Anisotropic two-mode Rabi model with a Kerr term: lowest level of a sector

A doublet (σz = ±1, σ₊ = σ₋† = |↑⟩⟨↓|) couples to untruncated oscillators a and b. In units of a's quantum,
H = a†a + 1.5b†b + 0.5σz + 0.25a†²a² + 0.4(abσ₊ + a†b†σ₋) + 0.2(a†b†σ₊ + abσ₋).
Enclose the lowest energy E among the states that H connects to |1,0,↓⟩ (one quantum in a, none in b).

Bounds are rounded outwards (lower ones down, upper ones up). Gaps, misses and percentage errors come from the printed numbers.

abσ₊ annihilates |1,0,↓⟩, and a†b†σ₊ and a†b†σ₋ alternately generate |1,0,↓⟩, |2,1,↑⟩, |3,2,↓⟩, |4,3,↑⟩, |5,4,↓⟩, …. In this chain d(n) = ⟨n|H|n⟩ and β(n) = ⟨n−1|H|n⟩², counting sites from 0.
|2j+1,2j,↓⟩: d(2j) = (2j+1) + 1.5(2j) − 0.5 + 0.25(2j+1)(2j) = j² + 5.5j + 0.5, β(2j) = 0.16(2j+1)(2j).
|2j+2,2j+1,↑⟩: d(2j+1) = (2j+2) + 1.5(2j+1) + 0.5 + 0.25(2j+2)(2j+1) = j² + 6.5j + 4.5, β(2j+1) = 0.04(2j+2)(2j+1).
Thus d = 0.5, 4.5, 7, 12, 15.5, 21.5, 26, 33, … and β = 0, 0.08, 0.96, 0.48, 3.2, 1.2, 6.72, 2.24, ….

For any weight q > 0, a link can lower the energy by at most qψ(n)² + (β/q)ψ(n−1)², by a completed square. So H ≥ diag R, with R(n) = d(n) − q(n) − β(n+1)/q(n+1) and q(0) = 0. The weights q(2j) = 1.6(2j+1) and q(2j+1) = 1.6(2j+2) give, for n ≥ 1,
R(2j) = j² + 5.5j + 0.5 − 1.6(2j+1) − 0.025(2j+1) = j² + 2.25j − 1.125,
R(2j+1) = j² + 6.5j + 4.5 − 1.6(2j+2) − 0.1(2j+2) = j² + 3.1j + 1.1.
So R = 0.475, 1.1, 2.125, 5.2, 7.375, … and E ≥ R(0) = 0.475.

Now keep sites 0 to 3 exact. For the tail, q(2j) = 2(2j+1) and q(2j+1) = 2(2j+2) give, for n ≥ 1,
R(2j) = j² + 5.5j + 0.5 − 2(2j+1) − 0.02(2j+1) = j² + 1.46j − 1.52,
R(2j+1) = j² + 6.5j + 4.5 − 2(2j+2) − 0.08(2j+2) = j² + 2.34j + 0.34.
Beyond site 3, R(n) ≥ R(4) = 5.4 ≥ x = 0.4792, so there the pivots of H − x, eliminated inwards by p(n) = d(n) − x − β(n+1)/p(n+1), are at least q(n). From q(4) = 10, rounding down:
p(3): 11.5208 − 3.2/10 → 11.2008
p(2): 6.5208 − 0.48/11.2008 → 6.4779
p(1): 4.0208 − 0.96/6.4779 → 3.8726
p(0): 0.0208 − 0.08/3.8726 → 0.0001
All are positive, so E ≥ 0.4792. The state ψ = (100, −7, 1) has Σψ² = 10050 and Σdψ² = 5000 + 220.5 + 7 = 5227.5, and the links subtract 2(700√0.08 + 7√0.96) ≥ 409.6, so ⟨H⟩ ≤ (5227.5 − 409.6)/10050 ≤ 0.4794.

The coupling lowers the level by S = d(0) − E ≈ 0.0207. Each row is a separate certificate, whose pivots keep more digits than the worked ones.
last site kept | lower (pivots) | upper (chain cut there) | gap/S | time
1 | 0.47927 | 0.48010 | 0.040 | 3 ms
2 | 0.4793392 | 0.4793465 | 3.5e-4 | 3 ms
3 | 0.47934129 | 0.47934145 | 7.7e-6 | 3 ms
4 | 0.4793413475 | 0.4793413483 | 3.9e-8 | 4 ms

The bound 0.475 misses by 21% of S, of which 81% is ⟨R⟩ − R(0) and 19% the dropped squares. Uncertified, ⟨a†a⟩ ≈ 1.01, ⟨b†b⟩ ≈ 0.00555 and ⟨σz⟩ ≈ −0.989.

Second-order perturbation theory about site 0 gives 0.5 − 0.08/4 ≈ 0.48000000, which is too high by 3.2% of S. Fourth order adds (0.08/4²)(0.08/4 − 0.96/6.5) ≈ −0.00063846, and the sum, 0.47936154, is too high by 0.098% of S. Without the odd links (rotating-wave approximation) the lowest level is the unpaired |1,0,↓⟩, at 0.5, which is too high by 100% of S.

With the couplings scaled by λ, new round weights, and the miss and S taken from each row's upper bound:
λ | bound from the least R | E | its miss/S
0.25 | 0.498000 | [0.498747, 0.498748] | 60%
0.5 | 0.49375 | [0.49495, 0.49496] | 24%
1.5 | 0.44375 | [0.45152, 0.45153] | 16%
2 | 0.40000 | [0.40838, 0.40839] | 9.2%
3 | 0.2000 | [0.2500, 0.2501] | 20%